Random isotopes in a harmonic diamond lattice: the zero-point energy

Atoms of mass 1 on the infinite diamond lattice have one displacement x each. A site has 4 neighbours. A bond costs ½K(x_i − x_j)², with K = 1, and each site has a tether ½x². Independently, with probability 1/2, each atom has its mass multiplied by 9.
Bound the quantum ground-state energy per atom, e, with ħ = 1.

Bounds and ranges, including those in percent, are rounded outwards (lower ends down, upper ends up). Gaps and other percentages come from the printed bounds.

Let ξ = 1 or 1/9 be the factor on an atom's inverse mass, so that ξ_k = ⟨ξᵏ⟩ = 5/9, 41/81, 365/729, 3281/6561, 29525/59049. With D the force-constant matrix in mass-weighted coordinates, e = ½ tr √D per atom. This is 1.09318 to 1.09319 if every ξ = 1, and 0.36439 to 0.36440 if every ξ = 1/9. It is jointly concave in the ξ's and, as a trace norm, jointly convex in their square roots. By Jensen's inequality, the uniform crystal with ξ = 5/9 gives e ≤ 0.8149, and that with ξ = 4/9 = ⟨√ξ⟩² gives e ≥ 0.7287. The latter is also the energy of two pure domains, up to rounding.

At most μ₀ = 1 mode per atom can have ω > 0. The moments μ_k = tr Dᵏ per atom are sums over closed walks on the atoms. Staying has the weight 5/m, and stepping along a bond −K/m. Using one atom j times brings a factor ξ_j:
μ₁ = 5ξ₁ = 25/9
μ₂ = 25ξ₂ + 4ξ₁² = 125/9
μ₃ = 125ξ₃ + 60ξ₁ξ₂ = 57925/729
μ₄ = 625ξ₄ + 400ξ₁ξ₃ + 204ξ₂² + 24ξ₁²ξ₂ = 1049383/2187
μ₅ = 3125ξ₅ + 2500ξ₁ξ₄ + 2600ξ₂ξ₃ + 300ξ₁²ξ₃ + 300ξ₁ξ₂² ≈ 3005.066

Now 2e sums ω over the modes, and μ_k sums ω²ᵏ. By Hölder's inequality, e ≤ ½√(μ₀μ₁) ≤ 0.8334 and e ≥ ½√(μ₁³/μ₂) ≥ 0.6211. Polynomials that are nonnegative for ω ≥ 0 and have no odd power beyond ω, summed over the modes, do better:
(ω − 1)²(ω − 2.5)²(ω² + 7ω + 14.75) = ω⁶ − 17ω⁴ + 138.1875ω² − 214.375ω + 92.1875 ≥ 0, so 428.75e ≤ 92.1875μ₀ + 138.1875μ₁ − 17μ₂ + μ₃, or e ≤ 0.7450.
ω(ω − 1.5)²(ω − 2.5)²(316ω³ + 2528ω² + 7201ω + 7680) = 316ω⁸ − 5597ω⁶ + 36387.25ω⁴ − 129135.9375ω² + 108000ω ≥ 0, so 216000e ≥ 129135.9375μ₁ − 36387.25μ₂ + 5597μ₃ − 316μ₄, or e ≥ 0.6779.

Such polynomials with n double roots need the moments up to μ_2n, and the best roots are Gauss nodes. The moments are exact, from an expansion in the fluctuations of ξ with the listed number of terms.
n | μ_2n/μ_(2n−1) | terms | e ≥ | e ≤ | gap/upper bound | seconds from n − 1 to n
2 | 6.04 | 226 | 0.678 | 0.744 | 8.9% | 0.002
3 | 6.44 | 1488 | 0.7145 | 0.7330 | 2.5% | 0.005
4 | 6.70 | 8952 | 0.7263 | 0.7318 | 0.75% | 0.02
5 | 6.89 | 52338 | 0.72845 | 0.73136 | 0.40% | 0.1
6 | 7.02 | 301890 | 0.72949 | 0.73109 | 0.22% | 0.6
7 | 7.13 | 1714718 | 0.73039 | 0.73101 | 0.085% | 5
In all, 0.73039 ≤ e ≤ 0.73101.

The random mixture lies 0.21% to 0.31% above two pure domains, so zero-point motion strictly favours demixing. At other probabilities, with n = 6 or the domains for the lower bound:
probability | μ₁ | μ₂ | e ≥ | e ≤ | excess over domains
0.1 | 41/9 | 25.851 | 1.02069 | 1.02114 | 0.03% to 0.09%
0.25 | 35/9 | 1721/81 | 0.91197 | 0.91274 | 0.10% to 0.20%
0.75 | 5/3 | 187/27 | 0.54726 | 0.54831 | 0.1% to 0.4%
0.9 | 1 | 661/225 | 0.43726 (domains) | 0.43817 | at most 0.21%